Sharing out the kinetic energy in He₂H₆⁹⁺ as a piece of the face-centred cubic lattice

Nuclei 1–8, of charges 2, 1, 1, 1, 1, 1, 1, 2, are fixed at (0,0,1), (1,1,1), (1,2,0), (2,0,1), (2,2,1), (3,0,0), (3,1,1) and (4,2,1), in units of 0.5/√2. An electron in ℝ³, at distances r₁, …, r₈ from them, has H = −½Δ − 2/r₁ − 1/r₂ − … − 1/r₇ − 2/r₈ in atomic units. How well do fragments of fewer than 8 nuclei bound its ground energy E from below?

Bounds are rounded outwards (lower ones down, upper ones up). Gaps, and the percentages of them closed, come from the printed bounds.

The point group C₂ makes the sites within {1,8}, {2,7}, {3,6} and {4,5} equivalent. The distances are
site | to 1 | to 2 | to 3 | to 4 | to 5 | to 6 | to 7 | to 8
1 | 0 | 0.5 | 0.866 | 0.707 | 1 | 1.12 | 1.12 | 1.58
2 | 0.5 | 0 | 0.5 | 0.5 | 0.5 | 0.866 | 0.707 | 1.12
3 | 0.866 | 0.5 | 0 | 0.866 | 0.5 | 1 | 0.866 | 1.12
4 | 0.707 | 0.5 | 0.866 | 0 | 0.707 | 0.5 | 0.5 | 1

If H is an average of Hamiltonians with charges on fewer sites, E is at least the average of their ground energies, since H's ground state is a trial state for each of these fragments. If each fragment's weight is shared among its images under C₂, it's enough to match the total charges 4 on {1,8}, 2 on {2,7}, 2 on {3,6} and 2 on {4,5}. Single atoms do best with charge 10 each and the weights 2/5, 1/5, 1/5 and 1/5, which gives E ≥ −50. For more sites, a search with linear programs picks weights, and charges in steps of 0.5. Beyond pairs it skips some sets of sites, favouring the most spread out. Pairs are certified in spheroidal coordinates, larger fragments by Birman–Schwinger.

With nearest-neighbour pairs:
−½Δ − 6/r₁ − 3/r₂ (sites 0.5 apart) ≥ −24.26, weight 2/3
−½Δ − 6/r₃ − 6/r₅ (sites 0.5 apart) ≥ −32.80, weight 1/3
The charges add up: (2/3)(6) = 4 on {1,8}; (2/3)(3) = 2 on {2,7}; (1/3)(6) = 2 on {3,6}; (1/3)(6) = 2 on {4,5}. So E ≥ −(2/3)(24.26) − (1/3)(32.80) ≥ −27.11.

With all pairs:
−½Δ − 5/r₁ − 5/r₇ (sites 1.12 apart) ≥ −17.38, weight 2/5
−½Δ − 5/r₁ − 5/r₈ (sites 1.58 apart) ≥ −15.74, weight 1/5
−½Δ − 5/r₃ − 5/r₄ (sites 0.866 apart) ≥ −19.22, weight 2/5
The charges add up: (2/5)(5) + (1/5)(10) = 4 on {1,8}; (2/5)(5) = 2 on {2,7}; (2/5)(5) = 2 on {3,6}; (2/5)(5) = 2 on {4,5}. So E ≥ −(2/5)(17.38) − (1/5)(15.74) − (2/5)(19.22) ≥ −17.79.

With triples:
−½Δ − 2.5/r₁ − 2.5/r₂ − 3.5/r₇ (sites 0.5, 1.12, 0.707 apart) ≥ −13.29, weight 99/455
−½Δ − 3.5/r₁ − 2.5/r₃ − 3.5/r₇ (sites 0.866, 1.12, 0.866 apart) ≥ −13.34, weight 48/455
−½Δ − 4/r₁ − 3/r₃ − 4/r₇ ≥ −16.28, weight 37/455
−½Δ − 3.5/r₁ − 3/r₄ − 4/r₈ (sites 0.707, 1.58, 1 apart) ≥ −14.40, weight 11/65
−½Δ − 3.5/r₁ − 3.5/r₅ − 3.5/r₆ (sites 1, 1.12, 0.866 apart) ≥ −14.91, weight 194/455
The charges add up: (99/455)(2.5) + (48/455)(3.5) + (37/455)(4) + (11/65)(7.5) + (194/455)(3.5) = 4 on {1,8}; (99/455)(6) + (48/455)(3.5) + (37/455)(4) = 2 on {2,7}; (48/455)(2.5) + (37/455)(3) + (194/455)(3.5) = 2 on {3,6}; (11/65)(3) + (194/455)(3.5) = 2 on {4,5}. So E ≥ −(99/455)(13.29) − (48/455)(13.34) − (37/455)(16.28) − (11/65)(14.40) − (194/455)(14.91) ≥ −14.42.

With quadruples:
−½Δ − 2.5/r₁ − 2.5/r₂ − 2.5/r₇ − 2.5/r₈ (sites 0.5, 1.12, 1.58, 0.707, 1.12, 0.5 apart) ≥ −14.22, weight 1/10
−½Δ − 3/r₁ − 2.5/r₃ − 1.5/r₆ − 3/r₇ (sites 0.866, 1.12, 1.12, 1, 0.866, 0.5 apart) ≥ −13.73, weight 1/2
−½Δ − 2.5/r₁ − 2.5/r₄ − 2.5/r₅ − 2.5/r₈ (sites 0.707, 1, 1.58, 0.707, 1, 0.707 apart) ≥ −13.66, weight 2/5
The charges add up: (1/10)(5) + (1/2)(3) + (2/5)(5) = 4 on {1,8}; (1/10)(5) + (1/2)(3) = 2 on {2,7}; (1/2)(4) = 2 on {3,6}; (2/5)(5) = 2 on {4,5}. So E ≥ −(1/10)(14.22) − (1/2)(13.73) − (2/5)(13.66) ≥ −13.76.

All 8 nuclei together, with 9 Sturmian shells each, give −13.106 ≤ E ≤ −13.091 in 1.7 s. Gaps are measured from −13.091.
fragments | site sets tried | lower | gap/(−E) | previous gap closed | added time
atoms | 4 | −50 | 282% | – | –
nearest-neighbour pairs | 4 | −27.11 | 107% | 62% | 0.6 s
all pairs | 15 | −17.79 | 36% | 66% | 0.7 s
triples | 16 | −14.42 | 10% | 72% | 19 s
quadruples | 13 | −13.76 | 5.1% | 50% | 31 s

By weight, the chosen pairs are 1.11 apart, against 0.789 over all 28 pairs. Searching again without one pair and its equivalents takes −17.79 to −18.09 for {1,7}, −17.83 for {1,8} and −17.83 for {3,4}. The pair bound lets each fragment choose its own state, with these uncertified moments:
state | ⟨−½Δ⟩ | ⟨1/r⟩ at 1,8 | ⟨1/r⟩ at 2,7 | ⟨1/r⟩ at 3,6 | ⟨1/r⟩ at 4,5
{1,7}, charges 5, 5 | 11.3 | 2.87 | 2.87 | – | –
{1,8}, charges 5, 5 | 12.1 | 2.79 | – | – | –
{3,4}, charges 5, 5 | 10.9 | – | – | 3.01 | 3.01
all 8 | 3.6 | 1.35 | 2.08 | 1.57 | 2.00
On average they pay 11.3 of kinetic energy for 29.1 of attraction, where the real state pays 3.6 for 16.7.